Two-sided bounds on the ionization energies of ClPO

ClPO lies in the yz plane, with z pointing from P to O and Cl on the +y side. It has Cl–P = 2.11 Å, P–O = 1.48 Å and ∠ClPO = 110°. Ĥ is the Coulomb Hamiltonian of 8 electrons (32 more are frozen) in 6 orbitals: 3a″² 4a″² 15a′² 16a′² of Hartree–Fock (RHF) in cc-pVDZ, and the span of their 2 most occupied MP2 natural virtuals. Its rounded integrals define a finite-basis problem, not the continuum one. Energies are in eV, with totals counted from E(RHF) = −875.118 Eh. The Fock levels are 3a″ −15.01 (55% on O), 4a″ −12.95 (81% on Cl), 15a′ −12.92 (85% on Cl), 16a′ −11.76 (39% on Cl), 5a″ 4.39 (65% on P) and 17a′ 7.71 (64% on P). Percentages are uncertified weights of orbitals on atoms and, below, of vectors in excitations i → a of the RHF determinant (only the largest are listed).

ψ is the lowest of 57 ¹A′ states (in Cs). Bound the vertical ionization energies I₁ ≤ I₂ ≤ …, counted within each symmetry, to ²A′ and ²A″ states of ClPO⁺ in the same orbitals, with trial spaces of up to n + 1 holes and n particles (1h, 2h1p, …) and sharp floors under higher levels. Bounds are rounded outwards. Widths are taken from the printed bounds; other table entries, intermediate steps and diagnostics use unrounded values.

As exceptions, the intervals for I + ε and comparisons between bounds come from the printed numbers. In the tables, the Ritz value θ₁ is an upper bound, and so is rounded up.

A converged Temple bound fixes ψ's energy at −1.1072. Counted from there, Ritz values θ_j are upper bounds on I_j. Let W be the Gram matrix of their residuals, with W₁₁ = σ₁². Let β_m be level m + 1, rounded down after an untimed diagonalization and proved by a Cholesky factorization, so that I_(m+1) ≥ β_m. If θ_m < β_m, the eigenvalues of the m×m matrix θ_j δ_jk − W_jk/√((β_m − θ_j)(β_m − θ_k)) are lower bounds on I₁ to I_m (Lehmann; Temple for m = 1).

²A′ has 105 states, beginning with 90% 16a′ hole, 88% 15a′ hole, 40% 3a″ 16a′ → 5a″ and 43% 3a″ 15a′ → 5a″, and β₁ = 12.61, β₂ = 18.79 and β₃ = 20.01. The bare 16a′ hole has θ = 11.763 + 1.107, and 9.0% of its variance is from 2h1p terms; its largest part is 42% 3a″² 16a′ → 5a″². At 3h2p, θ₁ = 11.861, θ₂ = 12.642, W₁₁ = 0.9286, W₂₂ = 1.173 and |W₁₂| = 0.2809. Temple gives I₁ ≥ 11.861 − 0.9286/(12.61 − 11.861) ≈ 10.62. For m = 2 the diagonal is 11.861 − 0.9286/6.929 = 11.73 and 12.642 − 1.173/6.148 = 12.45, and the coupling 0.2809/√(6.929×6.148) = 0.0430, so I₁ ≥ 11.72 and I₂ ≥ 12.45.
space | size | ms | θ₁ | σ₁ | I₁ ≥ (m = 1) | I₁ ≥ (m = 2) | I₁ ≥ (m = 3) | I₂ without β₁
1h | 2 | 0.4 | 12.88 | 5.02 | – | 6.26 | – | [8.84, 14.03]
2h1p | 18 | 0.5 | 12.74 | 4.58 | – | 8.37 | 9.21 | [10.56, 13.48]
3h2p | 60 | 0.7 | 11.87 | 0.964 | 10.62 | 11.72 | 11.74 | [12.48, 12.65]
4h3p | 95 | 1 | 11.844 | 0.530 | 11.476 | 11.800 | 11.807 | [12.570, 12.620]
At 4h3p, m = 3 is 9.9 times as tight as Temple.

²A″ has 105 states, beginning with 91% 4a″ hole, 86% 3a″ hole, 42% 3a″ 4a″ → 5a″ and 90% 16a′² → 5a″, and β₁ = 13.95, β₂ = 19.65 and β₃ = 20.31. The bare 4a″ hole has θ = 12.952 + 1.107, and 43% of its variance is from 2h1p terms; its largest part is 26% 3a″² 4a″ → 5a″². At 3h2p, Temple gives I₁ ≥ 12.291 − 1.337²/(13.95 − 12.291) ≈ 11.21.
space | size | ms | θ₁ | σ₁ | I₁ ≥ (m = 1) | I₁ ≥ (m = 2) | I₁ ≥ (m = 3) | I₂ without β₁
1h | 2 | 0.4 | 14.06 | 6.34 | – | 4.32 | – | [6.87, 16.13]
2h1p | 18 | 0.4 | 12.94 | 3.93 | −2.22 | 9.27 | −86.35 | [12.64, 14.52]
3h2p | 60 | 0.7 | 12.30 | 1.34 | 11.21 | 12.04 | 12.06 | [13.77, 14.00]
4h3p | 95 | 1 | 12.254 | 0.636 | 12.014 | 12.197 | 12.202 | [13.929, 13.964]
At 4h3p, m = 3 is 4.6 times as tight as Temple.

The best bounds, including those from β, compare with Koopmans' theorem (ε is the Fock level, as rounded) as follows, for the distinct tabulated levels enclosed to within 2 eV:
state | largest part | I | width/I | Koopmans' −ε | I + ε
1 ²A′ | 90% 16a′ hole | [11.807, 11.844] | 0.31% | 11.76 | [0.047, 0.084]
1 ²A″ | 91% 4a″ hole | [12.202, 12.254] | 0.43% | 12.95 | [−0.748, −0.696]
2 ²A′ | 88% 15a′ hole | [12.61, 12.620] | 0.079% | 12.92 | [−0.310, −0.300]
2 ²A″ | 86% 3a″ hole | [13.95, 13.964] | 0.10% | 15.01 | [−1.060, −1.046]

So 1 ²A″ lies at least 0.356 eV below 2 ²A′, against Koopmans' order.